Freezing one spin at a time: a lower bound for an acyclic C₁₃H₁₅ cation in the Hubbard model

The neutral parent is C₁₃H₁₅, with the SMILES [CH2]C=CC(=CC=CC([CH2])=C)C([CH2])=C. Its 13 carbons, numbered in that order, have one π orbital each, and the 12 bonds are 1–2–…–9, 11–12, 4–11, 8–10 and 11–13. The Hamiltonian is H = −t Σ hᵢⱼ + U Σ nᵢ↑nᵢ↓, where hᵢⱼ = Σσ (c†ᵢσ cⱼσ + h.c.) hops along a bond. Here t = 1 and U = 4, so energies are in units of t.

We bound E₀, the lowest energy of this finite lattice model with 12 π electrons, from below using only 13×13 matrices.

Bounds are rounded outwards (lower ones down, upper ones up), unless marked “about”. Gaps and percentages come from the printed numbers.

The Hückel levels are ±2.153, ±1.864, ±1.414, ±1.236, ±0.605 and 0 (three times), so 12 free electrons leave an open shell, with two in the three orbitals at 0. Minimizing the one-body part and the interaction separately gives about −14.54. From above, the best determinant found, with Sᶻ = 1, gives −6.422 and a matrix-product state of bond dimension 200 gives E₀ ≤ −7.875, a correlation energy of 1.453.

Every multiplet has a state with six electrons of each spin. Write H = H↑ + H↓, where H↑ has the up spins' one-body terms and half of the interaction. The down electrons don't move in H↑ (a Falicov–Kimball model), so its minimum is found by freezing them on six atoms, raising those by 2, and filling the lowest six levels. H↓ has the same minimum. There are 1,716 patterns, in 918 symmetry classes, and all were bounded in interval arithmetic in 0.07 s. These are the lowest eight and the highest two. A bond is cut if just one of its ends holds a frozen electron.

frozen on | equivalent patterns | bonds cut | moving electrons there | energy ≥
{1, 3, 5, 7, 9, 10} | 1 | 9 | 0.79 | −4.6840
{2, 4, 9, 10, 12, 13} | 1 | 9 | 0.81 | −4.5754
{1, 3, 7, 9, 10, 11} | 1 | 10 | 0.83 | −4.5569
{1, 5, 7, 9, 10, 11} | 1 | 10 | 0.83 | −4.5445
{2, 7, 9, 10, 12, 13} | 1 | 8 | 0.78 | −4.5407
{1, 3, 5, 9, 10, 11} | 1 | 10 | 0.83 | −4.5288
{1, 3, 4, 6, 12, 13} | 1 | 8 | 0.78 | −4.5112
{4, 6, 9, 10, 12, 13} | 1 | 9 | 0.86 | −4.5006
{3, 4, 5, 6, 7, 11} | 1 | 4 | 1.23 | −3.3969
{2, 4, 5, 6, 8, 11} | 1 | 9 | not unique | −3.3950

With {1, 3, 5, 7, 9, 10} frozen, the filled levels are −1.869, −1.159, −0.867, −0.614, −0.175 and 0, and the next is 1.539. Before rounding, the filled levels add up to the table's first energy, so E₀ ≥ 2×(−4.6840) = −9.3680. That closes 78% of the distance from −14.54 to the upper bound and leaves 103% of the correlation energy.

Nothing yet makes the frozen and the moving electrons share one density, as the two spins do at Sᶻ = 0 in any multiplet. Adding Σ wᵢ(nᵢ↑ − nᵢ↓) to H↑ and subtracting it from H↓ leaves H unchanged, and keeps the halves mirror images. A moving electron now pays wᵢ and a frozen one −wᵢ. The table gives mean densities per spin and atom for the pattern above, each rounded on its own, and tuned values of w, with w₁ = 0.

equivalent atoms | frozen | moving | trial state | w
1 | 1 | 0.11 | 0.47 | 0
2 | 0 | 0.80 | 0.47 | 0.11
3 | 1 | 0.16 | 0.43 | 0.05
4 | 0 | 0.76 | 0.43 | 0.12
5 | 1 | 0.17 | 0.41 | 0.06
6 | 0 | 0.81 | 0.45 | 0.1
7 | 1 | 0.16 | 0.43 | 0.05
8 | 0 | 0.76 | 0.47 | 0.17
9, 10 | 1 | 0.09 | 0.48 | −0.04
11 | 0 | 0.49 | 0.49 | 0.17
12, 13 | 0 | 0.80 | 0.49 | −0.03

lowest patterns now | bonds cut | filled levels' sum ≥ | Σw over the pattern | energy ≥
{4, 6, 8, 9, 12, 13} | 9 | −4.0835 | 0.29 | −4.3735
{4, 6, 7, 9, 10, 11} | 8 | −4.0126 | 0.36 | −4.3726
{1, 3, 4, 8, 12, 13} | 9 | −4.0901 | 0.28 | −4.3701
{1, 2, 4, 8, 12, 13} | 9 | −4.0287 | 0.34 | −4.3687
{1, 3, 4, 6, 12, 13} | 8 | −4.1563 | 0.21 | −4.3663
{2, 6, 7, 9, 10, 11} | 9 | −4.0149 | 0.35 | −4.3649

So E₀ ≥ 2×(−4.3735) = −8.7470, and the gap shrinks by 42%, to 60% of the correlation energy. For other U and electron numbers N the same steps give:

U | N | a lowest pattern at w = 0 | bonds cut | E₀ ≥ | with tuned w | E₀ ≤ (determinant)
−4 | 12 | {2, 4, 6, 8, 12, 13} | 12 | −31.959 | −31.750 | −29.566
0.5 | 12 | {1, 3, 5, 7, 9, 10} | 9 | −13.597 | −13.473 | −13.277
2 | 12 | {1, 3, 5, 7, 9, 10} | 9 | −11.352 | −10.918 | −9.697
8 | 12 | {1, 3, 5, 7, 9, 10} | 9 | −7.217 | −6.596 | −3.989
16 | 12 | {1, 3, 5, 7, 9, 10} | 9 | −5.540 | −5.120 | −2.861
4 | 10 | {1, 9, 10, 12, 13} | 5 | −11.319 | −10.021 | −7.826
4 | 14 | {2, 4, 6, 8, 11, 12, 13} | 9 | −5.368 | −4.747 | −2.422